Ground-state phase diagram of the Ising model on the simple cubic lattice

The infinite simple cubic lattice consists of the integer points (x, y, z), with metric R² = x² + y² + z². Each site has a spin σ = ±1, and H = Σ J σᵢσⱼ − Σ h σᵢ, counting each pair once, with couplings labelled by symmetry class.

class | R² | example | pairs per site
1 | 1 | (0,0,0) to (1,0,0) | 3
2 | 2 | (0,0,0) to (1,1,0) | 6

Bound the ground-state energy per site, E₀, for all real J₁, J₂ and h.

With spatial averages M = ⟨σ⟩ and C = ⟨σᵢσⱼ⟩, the energy per site is E = −hM + 3J₁C₁ + 6J₂C₂. An inequality that holds in every state of a small cluster can be averaged over all the cluster's symmetry images. That makes it a linear constraint on these moments in any configuration, periodic or not. Below, a, b, c, … are the values on a cluster's sites, in order, and brackets give the classes of their pairs. A star marks the image under reversal of all spins.

On the pair a (0,0,0), b (1,1,0) [in class 2], L₁ = ⟨(1−a)(1−b)⟩ = 1 − 2M + C₂ ≥ 0.
On (0,0,0), (1,0,0) [in class 1], L₂ = ⟨(1−a)(1−b)⟩ = 1 − 2M + C₁ ≥ 0.
On the right triangle a (0,0,0), b (1,0,0), c (0,1,0) [ab, ac in class 1; bc in 2], ⟨(b+c−a)²⟩ = 3 − 4C₁ + 2C₂ ≥ 1, as the sum is odd, so L₃ = 1 − 2C₁ + C₂ ≥ 0.
On the regular tetrahedron a (0,0,0), b (1,1,0), c (1,0,1), d (0,1,1) [all pairs in class 2], ⟨(a+b+c+d−1)²⟩ = 5 − 8M + 12C₂ ≥ 1, so L₄ = 1 − 2M + 3C₂ ≥ 0.
On the square a (0,0,0), b (1,0,0), c (0,1,0), d (1,1,0) [ab, ac, bd, cd in 1; ad, bc in 2], ⟨(a+b+c+d−1)²⟩ = 5 − 8M + 8C₁ + 4C₂ ≥ 1, so L₅ = 1 − 2M + 2C₁ + C₂ ≥ 0.
On the tetrahedron a (0,0,0), b (1,0,0), c (0,1,0), d (0,0,1) [ab, ac, ad in 1; bc, bd, cd in 2], ⟨(b+c+d−a−1)²⟩ = 5 − 4M − 6C₁ + 6C₂ ≥ 1, so L₆ = 2 − 2M − 3C₁ + 3C₂ ≥ 0.

These and their starred images, with the obvious 1 − C₂ ≥ 0, enclose a polytope with 9 vertices, listed here up to reversal. As E is linear, its least value at a vertex bounds E₀ from below.

vertex | k with Lₖ = 0 | M | C₁ | C₂ | E
I | 1, 2, 3, 6 | 1 | 1 | 1 | 3J₁ + 6J₂ − h
II | 3, 4, 4*, 6, 6* | 0 | 1/3 | −1/3 | J₁ − 2J₂
III | 4, 4*, 5, 5* | 0 | −1/3 | −1/3 | −J₁ − 2J₂
IV | 2, 2*, 5, 5* | 0 | −1 | 1 | 6J₂ − 3J₁
V | 1, 4, 6 | 1/2 | 1/3 | 0 | (2J₁ − h)/2
VI | 1, 2, 4, 5 | 1/2 | 0 | 0 | −h/2

Periodic structures realize these:
I: σ = +1 everywhere.
II: σ = −1 only where z ≡ 0 mod 2 (2-site cell).
III: σ = −1 only where y + z ≡ 0 mod 2 (2-site cell).
IV: σ = −1 only where x + y + z ≡ 0 mod 2 (2-site cell, rock-salt order).
V: σ = −1 only at (0,0,0), with periods (1,0,0), (0,2,0), (0,0,2) (4-site cell).
VI: σ = −1 only at (0,0,0), with periods (1,1,1), (1,−1,1), (−1,1,1) (4-site cell).

As all 9 are realized, the bound is always exact. A realized vertex is a ground state wherever no adjacent vertex (in brackets) is lower:
I: h ≥ 0 (I*), h ≥ 2J₁ + 8J₂ (II), h ≥ 6J₁ (IV), h ≥ 4J₁ + 12J₂ (V), h ≥ 6J₁ + 12J₂ (VI).
II: 2J₁ + 8J₂ ≥ h (I), 2J₁ + 8J₂ + h ≥ 0 (I*), J₁ ≤ 0 (III), 4J₂ ≥ h (V), 4J₂ + h ≥ 0 (V*).
III: J₁ ≥ 0 (II), 4J₂ ≥ J₁ (IV), 2J₁ + 4J₂ ≥ h (VI), 2J₁ + 4J₂ + h ≥ 0 (VI*).
IV: 6J₁ ≥ h (I), 6J₁ + h ≥ 0 (I*), J₁ ≥ 4J₂ (III), 6J₁ ≥ 12J₂ + h (VI), 6J₁ + h ≥ 12J₂ (VI*).
V: 4J₁ + 12J₂ ≥ h (I), h ≥ 4J₂ (II), J₁ ≤ 0 (VI).
VI: 6J₁ + 12J₂ ≥ h (I), h ≥ 2J₁ + 4J₂ (III), 12J₂ + h ≥ 6J₁ (IV), J₁ ≥ 0 (V).

The last table starts from the box in which each moment has its own range, and admits the Lₖ by cluster size. It counts the region's vertices and those that a structure realizes. The searches whose results were kept took 0.01 s, with candidate clusters and inequalities already listed.

inequalities | vertices | realized | relative volume
none | 8 | 2 | 5.27
up to 2 sites | 5 | 3 | 1.76
up to 3 sites | 5 | 3 | 1.32
up to 4 sites | 9 | 9 | 1.00